Testing second-order perturbation theory for a quadratic-plus-quartic potential in three dimensions

(a) A particle in three dimensions has H = −∇² + V with V = r⁴/10 + 4r²/5 (ħ²/2m = 1). E₀ is its lowest energy with angular momentum ℓ = 2. Let C be the energy through second order in P = r⁴/10 − r²/5. First order is too high and the second-order term is negative, which suggests E₀ ≥ C. Prove or refute this.
(b) As in (a), with V = r⁴/5 + 4r²/5 and P = r⁴/5 − r²/5.

Bounds are rounded outwards (lower ones down, upper ones up), and in the proof C is rounded towards E₀. Gaps and percentages come from the rounded numbers as printed.

(a) Writing ψ = r²Yf(r), with Y a spherical harmonic, makes f a radial function in 7 dimensions, with ∇²f = f″ + 6f′/r and weight r⁶.

Without P the state is φ = e^(−r²/2), at energy 7. Averaging over the normalized φ², ⟨rⁿ⁺²⟩/⟨rⁿ⟩ = (n + 7)/2, so ⟨r²⟩ = 7/2, ⟨r⁴⟩ = 63/4, ⟨r⁶⟩ = 693/8 and ⟨r⁸⟩ = 9009/16. Then the first order is ⟨r⁴/10 − r²/5⟩ = 63/40 − 7/10 = 7/8. The correction gφ solves −∇²g + 2rg′ = −r⁴/10 + r²/5 + 7/8, and matching powers gives g = −r⁴/80 − r²/16. The second order is
  ⟨g(P − 7/8)⟩ = ⟨−r⁸/800 − 3r⁶/800 + 3r⁴/128 + 7r²/128⟩ = −9009/12800 − 2079/6400 + 189/512 + 49/256 = −749/1600
so C = 7 + 7/8 − 749/1600 = 11851/1600 < 7.4069.

For real W(r), integrating ‖f′ + Wf‖² by parts gives H = A†A + U, with A = d/dr + W and U = V + div W − W², where div W = W′ + 6W/r (it is enough to treat f that vanish near r = 0). As A†A ≥ 0, E₀ ≥ inf U, and a number lies under U if the difference can be written with no negative term. With W = br² + ar, U = (1/10 − b²)r⁴ − 2abr³ + (4/5 − a²)r² + 8br + 7a, and inf U is largest near a = 1.07 and b = 0.0753. For W = r²/20 + 11r/10,
  div W = 2r/5 + 77/10 and W² = r⁴/400 + 11r³/100 + 121r²/100
  U = 39r⁴/400 − 11r³/100 − 41r²/100 + 2r/5 + 77/10
  U − 119/16 = (r − 7/4)²(39r²/400 + 8r/35 + 3/35) + 3r³/1120 + 51r²/8960 ≥ 0
so E₀ ≥ 119/16 = 7.4375. That exceeds C, so the claim is true here.

Upper bound. The mean energy of any trial state is at least E₀. The state f = e^(−ar²/2) has ⟨rⁿ⁺²⟩/⟨rⁿ⟩ = (n + 7)/(2a), and kinetic energy 7a/2. So ⟨H⟩ = 7a/2 + 63/(40a²) + 14/(5a), which has a minimum near a = 1.24, and a = 5/4 gives E₀ ≤ 35/8 + 126/125 + 56/25 = 7623/1000 = 7.623.

A more flexible state does better. Take f = (1 + r²/4)φ with φ = e^(−3r²/4), so that f′/φ = −3r³/8 − r. Averaging over the normalized φ², ⟨rⁿ⁺²⟩/⟨rⁿ⟩ = (n + 7)/3, so ⟨r²⟩ = 7/3, ⟨r⁴⟩ = 7, ⟨r⁶⟩ = 77/3 and ⟨r⁸⟩ = 1001/9. Then
  norm = ⟨r⁴/16 + r²/2 + 1⟩ = 7/16 + 7/6 + 1 = 125/48
  kinetic = ⟨9r⁶/64 + 3r⁴/4 + r²⟩ = 231/64 + 21/4 + 7/3 = 2149/192
  potential = ⟨r⁸/160 + r⁶/10 + r⁴/2 + 4r²/5⟩ = 1001/1440 + 77/30 + 7/2 + 28/15 = 2485/288
and E₀ ≤ (2149/192 + 2485/288)/(125/48) = 11417/1500 < 7.6114.

So 7.4375 ≤ E₀ ≤ 7.6114, a gap of 2.3% of the height above the bottom of the well. Numerically (uncertified) E₀ ≈ 7.61060. On the same scale the lower bound misses it by 2.3%, and the upper bounds 7.6230 and 7.6114 by 0.16% and 0.011%. C ≈ 7.40688 lies below the numerical E₀ by 2.7% of that scale.

(b) Without P the state is φ = e^(−r²/2), at energy 7. Averaging over the normalized φ², ⟨rⁿ⁺²⟩/⟨rⁿ⟩ = (n + 7)/2, so ⟨r²⟩ = 7/2, ⟨r⁴⟩ = 63/4, ⟨r⁶⟩ = 693/8 and ⟨r⁸⟩ = 9009/16. Then the first order is ⟨r⁴/5 − r²/5⟩ = 63/20 − 7/10 = 49/20. The correction gφ solves −∇²g + 2rg′ = −r⁴/5 + r²/5 + 49/20, and matching powers gives g = −r⁴/40 − 7r²/40. The second order is
  ⟨g(P − 49/20)⟩ = ⟨−r⁸/200 − 3r⁶/100 + 77r⁴/800 + 343r²/800⟩ = −9009/3200 − 2079/800 + 4851/3200 + 2401/1600 = −959/400
so C = 7 + 49/20 − 959/400 = 2821/400 = 7.0525.

With W = ar, U = r⁴/5 + (4/5 − a²)r² + 7a, and inf U is largest near a = 1.35. For W = 4r/3,
  div W = 28/3 and W² = 16r²/9
  U = r⁴/5 − 44r²/45 + 28/3
  U − 73/9 = r⁴/5 − 44r²/45 + 11/9 = (1/5)(r² − 22/9)² + 11/405 ≥ 0
so E₀ ≥ 73/9 > 8.1111. That exceeds C, so the claim is true here.

Upper bound. The state f = e^(−ar²/2) has ⟨rⁿ⁺²⟩/⟨rⁿ⟩ = (n + 7)/(2a), and kinetic energy 7a/2. So ⟨H⟩ = 7a/2 + 63/(20a²) + 14/(5a), which has a minimum near a = 1.43, and a = 7/5 gives E₀ ≤ 49/10 + 45/28 + 2 = 1191/140 < 8.5072.

A more flexible state does better. Take f = (1 + r²/3)φ with φ = e^(−7r²/8), so that f′/φ = −7r³/12 − 13r/12. Averaging over the normalized φ², ⟨rⁿ⁺²⟩/⟨rⁿ⟩ = 2(n + 7)/7, so ⟨r²⟩ = 2, ⟨r⁴⟩ = 36/7, ⟨r⁶⟩ = 792/49 and ⟨r⁸⟩ = 20592/343. Then
  norm = ⟨r⁴/9 + 2r²/3 + 1⟩ = 4/7 + 4/3 + 1 = 61/21
  kinetic = ⟨49r⁶/144 + 91r⁴/72 + 169r²/144⟩ = 11/2 + 13/2 + 169/72 = 1033/72
  potential = ⟨r⁸/45 + 2r⁶/9 + 11r⁴/15 + 4r²/5⟩ = 2288/1715 + 176/49 + 132/35 + 8/5 = 3532/343
and E₀ ≤ (1033/72 + 3532/343)/(61/21) < 8.4843.

So 8.1111 ≤ E₀ ≤ 8.4843, a gap of 4.4% of the height above the bottom of the well. Numerically (uncertified) E₀ ≈ 8.48175. On the same scale the lower bound misses it by 4.4%, and the upper bounds 8.5072 and 8.4843 by 0.30% and 0.030%. C = 7.0525 lies below the numerical E₀ by 17% of that scale.